Deep tunnelling of CD₃ in methylcyclobutane

The CD₃ group of methylcyclobutane (SMILES CC1CCC1), in one puckered conformation, turns about its C–C bond. In cm⁻¹, on 2π-periodic functions,

H = −2.95 d²/dφ² + V, V = 1086(1 − cos 3φ)/2 + 8(1 − cos 6φ)/2.

V was fitted to MP2/def2-TZVP energies along a relaxed scan, and F = 2.95 comes from the reduced moment of inertia; the rounded numbers define H.

The ground state, of energy E₀, has period 2π/3. The lowest level whose state gains a phase exp(2πi/3) over that angle lies higher by δ. Bound δ without subtracting two energies. All claims are about this model, not about experiment.

Bounds on E₀, δ and the integrals M and R are rounded outwards (lower ones down, upper ones up), but the tabulated q± and ψ± to the nearest. Ratios, percentages and bounds on δ come from the printed numbers.

Put θ = 3φ, let ψ be the ground state, and write M = ∫ψ² dθ and R = ∫ψ⁻² dθ over one period. Write the other state as fψ, with f(θ + 2π) = exp(2πi/3)f(θ). Then δ = min 26.55∫ψ²|f′|²/∫ψ²|f|². Over any period f changes by √3|f|, so by Cauchy–Schwarz 3|f|² ≤ R∫ψ²|f′|², and δ ≥ 79.65/(MR). Since 4·8 < 1086, V rises all the way from θ = 0 to π, and ψ falls. Now try f = 1 + (exp(2πi/3) − 1)t, with t(θ) = R⁻¹∫₀^θ ψ⁻². It has |f|² = 1 − 3t(1 − t), and ψ²t ≤ θ/R up to π, so ∫ψ²|f|² ≥ M − 3π²/R and δ ≤ 79.65/(MR − 3π²).

A rough E₀ is enough. With c = cos θ, exp(3.1c) has local energy 295.8545 − 460.695c + 247.1455c² ≥ 81.1, which is Barta's lower bound. The state cos^12(θ/2) has ⟨c⟩ = 12/13 and energy 26.55·12²/92 + 1086/26 + 8·25/(13·14) ≈ 41.56 + 41.77 + 1.10. So 81.1 ≤ E₀ ≤ 84.5.

Start at the barrier top with ψ = 1, ψ′ = 0, and follow ψ″ = qψ, q = (V − E₀)/26.55, into the well. By Sturm's comparison a larger q makes ψ larger. On 6 steps of 30°, use q₊ = (max V − 81.1)/26.55 or q₋ = (min V − 84.5)/26.55, with values of ψ± at each step's end:

θ | V | q₋ | q₊ | ψ₋ | ψ₊
180° to 150° | 1086.0 to 1015.3 | 35.06 | 37.85 | 11.1 | 12.5
150° to 120° | 1015.3 to 820.5 | 27.72 | 35.18 | 186 | 285
120° to 90° | 820.5 to 551.0 | 17.57 | 27.85 | 1880 | 4800
90° to 60° | 551.0 to 277.5 | 7.269 | 17.70 | 9730 | 48900
60° to 30° | 277.5 to 74.7 | −0.3673 | 7.397 | 23100 | 256000
30° to 0° | 74.7 to 0.0 | −3.183 | −0.2392 | held | 617000

The first entries are cosh(5.921π/6) and cosh(6.152π/6). ψ₋ is held constant from the step on which it would turn down, since the true ψ keeps rising. Integrating exactly, M ≤ 2∫ψ₊² ≤ 2.35×10¹¹ and R ≤ 2∫ψ₋⁻² ≤ 0.338, which already proves δ ≥ 1.00×10⁻⁹ cm⁻¹. The table refines the steps, and its starred rows use 84.312 ≤ E₀ ≤ 84.314, from 13 plane waves and a Schur complement.

steps | M | R | δ | upper/lower | time
6 | [8.94×10⁸, 2.35×10¹¹] | [0.325, 0.338] | [1.00×10⁻⁹, 2.75×10⁻⁷] | 280 | 1 ms
20 | [7.58×10⁹, 4.21×10¹⁰] | [0.3253, 0.3274] | [5.77×10⁻⁹, 3.24×10⁻⁸] | 5.6 | 2 ms
100 | [1.47×10¹⁰, 2.23×10¹⁰] | [0.32556, 0.32635] | [1.09×10⁻⁸, 1.67×10⁻⁸] | 1.53 | 8 ms
500 | [1.67×10¹⁰, 1.97×10¹⁰] | [0.32563, 0.32624] | [1.23×10⁻⁸, 1.47×10⁻⁸] | 1.20 | 30 ms
2500 | [1.72×10¹⁰, 1.92×10¹⁰] | [0.32565, 0.32622] | [1.27×10⁻⁸, 1.43×10⁻⁸] | 1.13 | 200 ms
2500* | [1.728×10¹⁰, 1.752×10¹⁰] | [0.3261791, 0.3261884] | [1.393×10⁻⁸, 1.414×10⁻⁸] | 1.015 | 200 ms
20000* | [1.7386×10¹⁰, 1.7416×10¹⁰] | [0.3261829, 0.3261845] | [1.4020×10⁻⁸, 1.4046×10⁻⁸] | 1.0019 | 1.4 s

At 2500 steps the rough E₀ accounts for 88% of ln(upper/lower). In the end E₀ is known to 0.002 cm⁻¹ and δ to 2.6×10⁻¹¹, or 0.19% of itself; subtraction would need both levels to 13 digits (uncertified, it gives 1.4033×10⁻⁸). Half a tunnelling period of the CD₃ group in methylcyclobutane is about 0.0012 s. Mathieu's deep-well formula 159.3·√(2/π)·s^(3/4)·exp(−4√s), with s = 1086/26.55 ≈ 40.9040 and the term 8(1 − cos 6φ)/2 ignored, gives 1.59×10⁻⁸, or 1.13 times the lower bound.

Gaps and ratios use the printed bounds unless stated. Intermediate decimals and uncertified values are each rounded from full precision. The final bounds are the row with 20000 steps, and the worked staircase is the first row.